Delsarte–Yudin bounds for 54 particles on the sphere S³ with the long-range repulsion −r

N = 54 classical particles lie on the unit sphere in ℝ⁴, and r is the chord between two. The energy E sums −r over all 1431 pairs, and E₀ is its minimum.

Bounds are rounded outwards (lower ones down, upper ones up). Gaps come from the printed bounds, and shares of the gap are rounded so that they add up.

With t = x·y = 1 − r²/2, a pair has f(t) = −(2 − 2t)^(1/2). The zonal polynomials of S³ are P₁ = t, P₂ = (4t² − 1)/3, P₃ = 2t³ − t, P₄ = (16t⁴ − 12t² + 1)/5, P₅ = (16t⁵ − 16t³ + 3t)/3, P₆ = (64t⁶ − 80t⁴ + 24t² − 1)/7, P₇ = 16t⁷ − 24t⁵ + 10t³ − t, … By the addition theorem, each structure factor S_k = 1 + (1/27) Σ_pairs P_k(t) is a sum of squares. For h = Σ c_k P_k,
E = 1458 c₀ − 27 h(1) + Σ_pairs (f − h) + 27 Σ_(k≥1) c_k S_k,
so E₀ ≥ 1458 c₀ − 27 h(1) if h ≤ f and c₁, c₂, … ≥ 0.

Where should h touch f? The uniform moments are ⟨t^j⟩ = 0, 1/4, 0, 1/8, 0, 5/64, 0, 7/128, … If S₁ to S_m vanished, a particle's 53 partners would have Σ t^j = 54⟨t^j⟩ − 1 = −1, 25/2, −1, 23/4, −1, 103/32, −1, 125/64, … up to j = m. Rule m, the Gauss or Radau quadrature for these sums, puts w partners at each root t of a polynomial. As f's derivatives are nonnegative, its Hermite interpolant there is an h ≤ f. Each has c_k ≥ 0, and proves E₀ ≥ 27 Σ w f. The last column is the rule's own 1 + Σ w P_(m+1)(t), which no real configuration can make negative. All entries are calculated from the unrounded t and w.
m | polynomial | t (w) | f(t) | lower bound | S_(m+1)
1 | 53t + 1 | −0.019 (53) | −1.427 | −2042.8 | −17
2 | (t + 1)(104t − 23) | −1 (10.42), 0.221 (42.58) | −2.000, −1.248 | −1997.5 | −18
3 | 98t² + 6t − 23 | −0.516 (25.86), 0.455 (27.14) | −1.741, −1.044 | −1980.96 | −8.8
4 | (t + 1)(138t² − 34t − 23) | −1 (3.62), −0.303 (28.74), 0.550 (20.63) | −2.000, −1.614, −0.9491 | −1977.35 | −8.9
5 | 40t³ + 6t² − 18t − 1 | −0.724 (12.42), −0.055 (25.63), 0.629 (14.95) | −1.857, −1.453, −0.8616 | −1975.653 | −4.6
6 | (t + 1)(272t³ − 42t² − 102t + 7) | −1 (1.58), −0.575 (16.09), 0.068 (22.8), 0.662 (12.53) | −2.000, −1.775, −1.366, −0.8221 | −1975.224 | −3.5
7 | 192t⁴ + 80t³ − 114t² − 30t + 7 | −0.841 (5.79), −0.411 (16.47), 0.155 (19.57), 0.679 (11.17) | −1.919, −1.680, −1.300, −0.8007 | −1975.0852 | 0.25
At m = 8 the rule needs w = −0.32 at t = −1. Rule 7 has S₉ = 6.6, S₁₀ = 1.9, S₁₁ = −3.0, S₁₂ = 0.95, S₁₃ = 0.92.

For an explicit h of degree 7, round the nodes to −0.85, −0.85, −0.4, −0.4, 0.15, 0.15, 0.7, 0.7 (doubled where h is tangent). Calculated unrounded and shown to 7 decimals, f's divided differences are
order 0: −1.9235384, −1.9235384, −1.6733201, −1.6733201, −1.3038405, −1.3038405, −0.7745967, −0.7745967
order 1: 0.5198752, 0.5560408, 0.5976143, 0.671781, 0.766965, 0.9622615, 1.2909944
order 2: 0.0803679, 0.0923856, 0.1348486, 0.1730617, 0.3550845, 0.5976963
order 3: 0.0267061, 0.042463, 0.0694784, 0.1654753, 0.4411123
order 4: 0.0157569, 0.0270154, 0.0872699, 0.2505792
order 5: 0.0112584, 0.0388739, 0.148463
order 6: 0.0178164, 0.0707026
order 7: 0.0341202
h = −1.9235384 + 0.5198752(t + 0.85) + 0.0803679(t + 0.85)² + 0.0267061(t + 0.85)²(t + 0.4) + 0.0157569(t + 0.85)²(t + 0.4)² + 0.0112584(t + 0.85)²(t + 0.4)²(t − 0.15) + 0.0178164(t + 0.85)²(t + 0.4)²(t − 0.15)² + 0.0341202(t + 0.85)²(t + 0.4)²(t − 0.15)²(t − 0.7)
= −1.4142501 + 0.7073984t + 0.1775771t² + 0.082672t³ + 0.0409888t⁴ + 0.0496015t⁵ + 0.0689966t⁶ + 0.0341202t⁷
= −1.3593419 + 0.7716987 P₁ + 0.185347 P₂ + 0.0810643 P₃ + 0.0397608 P₄ + 0.0188966 P₅ + 0.0075465 P₆ + 0.0021325 P₇.
Here f − h = (t + 0.85)²(t + 0.4)²(t − 0.15)²(t − 0.7)² f⁽⁸⁾(ξ)/40320 ≥ 0, h(1) = −0.2528955 and E₀ ≥ −1975.093.

Rule 7 violates S₁₁ ≥ 0. Linear programs go further, with h ≤ f proved in interval arithmetic.
degree | k > 7 held at S_k ≈ 0 | nearest shells t (w) with w ≥ 0.01, uncertified | lower bound | next S_k ≤ −0.002 (k ≤ 24) | seconds
11 | 11 | −0.25 (10.44), 0.186 (17.53), 0.683 (10.89) | −1975.0700 | S₁₂ = −1.3 | 0.06
12 | 11, 12 | −0.158 (8.45), 0.198 (16.37), 0.683 (10.83) | −1975.0685 | S₁₃ = −1.5 | 0.07
13 | 11, 12, 13 | 0.016 (10.04), 0.248 (11.42), 0.685 (10.61) | −1975.0611 | S₁₈ = −0.088 | 0.08
18 | 11, 12, 13, 18 | 0.011 (9.94), 0.246 (11.62), 0.685 (10.61) | −1975.0611 | S₂₁ = −0.085 | 0.09
24 | 11, 12, 13, 18, 21 | 0.015 (9.99), 0.247 (11.47), 0.685 (10.61) | −1975.0610 | – | 0.1

The best of 1000 numerical descents has, numerically, 5 kinds of site (12 + 12 + 12 + 12 + 6), with t from −1 to 0.738. Its verified energy gives −1975.0610 ≤ E₀ ≤ −1975.0241. Random positions average −1943.47, so the correlation energy (the amount that the upper bound saves) is 31.55. Relative to the correlation energy, the gap is 215% at degree 1, 71% at 2, 19% at 3, 7.4% at 4, 2.0% at 5, 0.63% at 6, 0.19% at 7, 0.15% at 11, 0.14% at 12, 0.12% at 13, 0.12% at 18 and 0.12% at 24.

Of the remaining gap of 0.0369, Σ (f − h) supplies 65.6% (all shares are uncertified, and from unrounded values). Here the trial's pairs are assigned to the relaxed optimum's nearest shell in t:
r | partners, relaxed | partners, trial | share of gap
0.793 | 10.6 | 10.44 | 33.5%
1.227 | 11.5 | 11.33 | 10.3%
1.404 | 9.99 | 10.44 | 0.4%
1.621 | 0.91 | 4 | under 0.1%
1.667 | 10.6 | 6.89 | 0.1%
1.798 | 5.48 | 6 | 1.1%
1.936 | 3.96 | 3.89 | 20.2%
The S_k supply 34.4%, with 8.7% from those that the next table leaves out. Forbidding P_k at degree 24 adds the last column to the relative gap. A 0 means zero within the solvers' tolerance.
k | c_k | relaxed S_k | trial S_k | share of gap | loss
1 | 0.772 | 0 | 0 | 0% | 1900%
2 | 0.185 | 0 | 2.8×10⁻⁶ | 0.1% | 177%
5 | 0.0185 | 0 | 0.00051 | 0.7% | 6.0%
6 | 0.00736 | 0 | 0.017 | 9.1% | 1.7%
7 | 0.00229 | 0 | 0.00040 | 0.1% | 0.40%
8 | 0 | 1.3 | 2.1 | 0% | 0
9 | 0 | 4.7 | 3.4 | 0% | 0
10 | 0 | 1.2 | 1.1 | 0% | 0
11 | 0.000466 | 0 | 0.18 | 6.0% | 0.053%
12 | 0.000228 | 0 | 0.58 | 9.7% | 0.028%

No slack term can exceed the gap, so a ground state has every r ≥ 0.35 (by interval bounds on the last f − h; the trial's least is 0.724) and S₁ ≤ 0.0369/(27c₁) ≤ 0.0018, or |Σx| ≤ 0.32.